From D towards DQG, one inequality at a time: singlet LaN, (6e, 8o)

The bond length is set to 1.91 Å. H is the Coulomb Hamiltonian of 6 electrons in the 8 natural orbitals of a ¹A₁ CASSCF/def2-TZVP (core potential on La) solution, with 6 inner orbitals (4 a₁, 1 b₁, 1 b₂) kept full. This finite model is defined by its integrals in double precision, and its lower bounds say nothing about the continuum.

Orbitals (C2v labels; main atomic weights; outer means beyond the valence shells):
1 (a₁): σ; N 2p 57%, La 5d 34%
2 (b₁), 3 (b₂): π; N 2p 63%, La 5d 36%
4 (a₁): σ*; N 2p 39%, La 5d 36%, non-valence 19%
5 (b₁), 6 (b₂): π*; La 5d 58%, N 2p 35%
7 (a₁), 8 (a₂): outer N dδ

The determinant Φ with occupations |22200000⟩ lies at −85.4976 hartree. E is H's lowest singlet eigenvalue, in millihartree (mEh) from there, and −E will be called the correlation energy. Starting from the D lower bound, how much does each short violated inequality of type Q or G buy?

Energy bounds are rounded outwards (lower ones down, upper ones up). The gaps and percentages that follow come from the printed numbers.

⟨H⟩ is linear in the one- and two-electron density matrices (the moments), so its minimum under conditions that every state obeys is a lower bound, here certified in interval arithmetic. The minimizing moments are called the optimum. With annihilators a, occupations n = a†a and their total N, ⟨B†B⟩ ≥ 0 for any linear combination B of monomials aa (D), a†a† (Q) or a†a (G). The moments are spin-invariant, and obey the sum rules ⟨X(N − 6)⟩ = ⟨XS_z⟩ = 0 for X = 1 or a†a.

Full CI (318 ¹A₁ functions) gives a state Ψ with the leading weights |22200000⟩ 0.909, |11211000⟩ 0.016, |12110100⟩ 0.016, |21101100⟩ 0.015, |02220000⟩ 0.011, |20202000⟩ 0.011 and occupations 1.936, 1.934, 1.934, 0.064, 0.062, 0.062, 0.004, 0.004. Ψ proves E ≤ −144.41 and is numerically exact, so a lower bound's gap to that is its own slack. D gives E ≥ −972.7, a gap of 574% of the correlation energy, and DQG gives E ≥ −151.32 (4.8%, in 0.08 s). Each step below finds a few monomials that expose a violation in the last optimum, imposes the condition on all their combinations (a small block of its matrix), and minimizes again. Progress is given as a share of the way from D to DQG. Moments are uncertified, and those of the D optimum include the occupations 0.456, 2.145, 2.145, 0.124, 0.548, 0.548, 0.017, 0.017.

Step 1. The optimum violates G on orbitals 2, 3 [π]. For B = a†₂↑a₃↑, B†B = (1−n₂↑)n₃↑ = n₃↑ − n₂↑n₃↑ has the mean 0.028 in Ψ, but −0.843 in that optimum. Then E ≥ −971.3, up by 1.4, and 0.2% of the way.

Step 2. The optimum violates G on orbitals 1 [σ] and 3 [π]. For B = a†₃↑a₁↓, B†B = n₁↓(1−n₃↑) = n₁↓ − n₁↓n₃↑ has the mean 0.025 in Ψ, but −0.706 in that optimum. Then E ≥ −970.0, up by 1.3, and 0.3% of the way.

Step 3. The optimum violates G on orbitals 1 [σ] and 3 [π]. Take B₁ = a†₁↑a₃↑ and B₂ = a†₃↓a₁↓.
rounded mean of | Ψ | after step 2
B₁†B₁ = (1−n₁↑)n₃↑ = n₃↑ − n₁↑n₃↑ | 0.027 | 0.025
B₂†B₂ = n₁↓(1−n₃↓) = n₁↓ − n₁↓n₃↓ | 0.028 | −0.199
B₁†B₂ = a†₃↑a₁↑a†₃↓a₁↓ = a†₃↑a†₃↓a₁↓a₁↑ | 0.004 | −0.652
The last column's −0.199 for B₂ is already impossible, and the cross term makes it worse. For B = B₁ + B₂, ⟨B†B⟩ = 0.025 − 0.199 − 2×0.652 = −1.478, against 0.063 in Ψ. Then E ≥ −968.9, up by 1.1, and 0.5% of the way.

Step 4. The optimum violates G on orbitals 1 [σ] and 2 [π]. For B = a†₂↑a₁↓, B†B = n₁↓(1−n₂↑) = n₁↓ − n₁↓n₂↑ has the mean 0.025 in Ψ, but −0.553 in that optimum. Then E ≥ −966.8, up by 2.1, and 0.7% of the way.

Step 5. The optimum violates G on orbitals 1 [σ] and 2 [π]. Take B₁ = a†₁↑a₂↑ and B₂ = a†₂↓a₁↓.
rounded mean of | Ψ | after step 4
B₁†B₁ = (1−n₁↑)n₂↑ = n₂↑ − n₁↑n₂↑ | 0.027 | −0.108
B₂†B₂ = n₁↓(1−n₂↓) = n₁↓ − n₁↓n₂↓ | 0.028 | −0.113
B₁†B₂ = a†₂↑a₁↑a†₂↓a₁↓ = a†₂↑a†₂↓a₁↓a₁↑ | 0.004 | −0.825
The last column's −0.113 for B₂ is already impossible, and the cross term makes it worse. For B = B₁ + B₂, ⟨B†B⟩ = −0.108 − 0.113 − 2×0.825 = −1.871, against 0.063 in Ψ. Then E ≥ −958.4, up by 8.4, and 1.7% of the way.

Step 6. The optimum violates G on orbitals 2, 3 [π]. Take B₁ = a†₂↑a₃↓ and B₂ = a†₃↑a₂↓.
rounded mean of | Ψ | after step 5
B₁†B₁ = (1−n₂↑)n₃↓ = n₃↓ − n₂↑n₃↓ | 0.025 | −0.152
B₂†B₂ = n₂↓(1−n₃↑) = n₂↓ − n₂↓n₃↑ | 0.025 | −0.173
B₁†B₂ = a†₃↓a₂↑a†₃↑a₂↓ = −a†₃↑a†₃↓a₂↓a₂↑ | −0.004 | 0.528
The last column's −0.173 for B₂ is already impossible, and the cross term makes it worse. For B = B₁ − B₂, ⟨B†B⟩ = −0.152 − 0.173 − 2×0.528 = −1.381, against 0.058 in Ψ. Then E ≥ −954.4, up by 4.0, and 2.2% of the way.

Step 7. The optimum violates Q on orbitals 1 [σ] and 4 [σ*]. Take B₁ = a†₁↑a†₁↓ and B₂ = a†₁↑a†₄↓.
rounded mean of | Ψ | after step 6
B₁†B₁ = (1−n₁↑)(1−n₁↓) = 1 − n₁↑ − n₁↓ + n₁↑n₁↓ | 0.015 | 0.095
B₂†B₂ = (1−n₁↑)(1−n₄↓) = 1 − n₁↑ − n₄↓ + n₁↑n₄↓ | 0.017 | 0.003
B₁†B₂ = −(1 − n₁↑)a†₄↓a₁↓ | 0.000 | −0.223
In the last column the cross term's size exceeds the Cauchy–Schwarz limit √(0.095×0.003) = 0.017. For B = B₁ + B₂, ⟨B†B⟩ = 0.095 + 0.003 − 2×0.223 = −0.348, against 0.032 in Ψ. Then E ≥ −947.2, up by 7.2, and 3.1% of the way.

Step 8. The optimum violates G on orbitals 2, 3 [π] and 5, 6 [π*]. Take B₁ = a†₆↓a₃↓, B₂ = a†₅↑a₂↑ and B₃ = a†₃↑a₆↑.
rounded mean of | Ψ | after step 7
B₁†B₁ = n₃↓(1−n₆↓) = n₃↓ − n₃↓n₆↓ | 0.966 | 0.785
B₂†B₂ = n₂↑(1−n₅↑) = n₂↑ − n₂↑n₅↑ | 0.966 | 0.784
B₃†B₃ = (1−n₃↑)n₆↑ = n₆↑ − n₃↑n₆↑ | 0.029 | 0.204
B₁†B₂ = a†₃↓a₆↓a†₅↑a₂↑ = −a†₃↓a†₅↑a₆↓a₂↑ | 0.018 | 0.000
B₁†B₃ = a†₃↓a₆↓a†₃↑a₆↑ = a†₃↑a†₃↓a₆↓a₆↑ | −0.111 | −0.454
B₂†B₃ = a†₂↑a₅↑a†₃↑a₆↑ = a†₂↑a†₃↑a₆↑a₅↑ | −0.051 | −0.421
For B = B₁ + B₂ + 2B₃, the last column gives ⟨B†B⟩ = 0.785 + 0.784 + 4×0.204 + 2×0.000 − 4×0.454 − 4×0.421 = −1.115, against 1.436 in Ψ. Then E ≥ −926.6, up by 20.6, and 5.6% of the way.

Step 9. The optimum violates G on orbital 2 [π]. For B = a†₂↑a₂↓, B†B = (1−n₂↑)n₂↓ = n₂↓ − n₂↑n₂↓ has the mean 0.018 in Ψ, but −0.234 in that optimum. Then E ≥ −926.1, up by 0.5, and 5.7% of the way.

Step 10. The optimum violates G on orbitals 2, 3 [π] and 6 [π*]. Take B₁ = a†₂↑a₆↓ and B₂ = a†₂↑a₃↓.
rounded mean of | Ψ | after step 9
B₁†B₁ = (1−n₂↑)n₆↓ = n₆↓ − n₂↑n₆↓ | 0.007 | 0.123
B₂†B₂ = (1−n₂↑)n₃↓ = n₃↓ − n₂↑n₃↓ | 0.025 | 0.000
B₁†B₂ = (1 − n₂↑)a†₆↓a₃↓ | 0.000 | −0.214
In the last column B₂ has a mean square of about zero, which by Cauchy–Schwarz leaves no room for such a cross term. For B = B₁ + B₂, ⟨B†B⟩ = 0.123 + 0.000 − 2×0.214 = −0.305, against 0.032 in Ψ. Then E ≥ −925.3, up by 0.8, and 5.8% of the way.

Some later steps, taken in the same way:
step | type | the block's lowest eigenvalue | E ≥ | of the way | gap over −E
15 | G | −0.15 | −856.7 | 14% | 493%
20 | G | −0.20 | −768.9 | 25% | 432%
30 | G | −0.17 | −701.0 | 33% | 385%
40 | G | −0.047 | −611.5 | 44% | 323%

At step 10, withdrawing the block of step 1, 2, 3, 4, 5, 6, 7, 8, 9 or 10 would cost under 0.1, 10.7, 9.8, under 0.1, 14.1, 3.6, 20.8, 21.9, 0.3 or 0.8 mEh. After step 40, the whole matrices still have an eigenvalue of −0.12 in Q and −0.99 in G.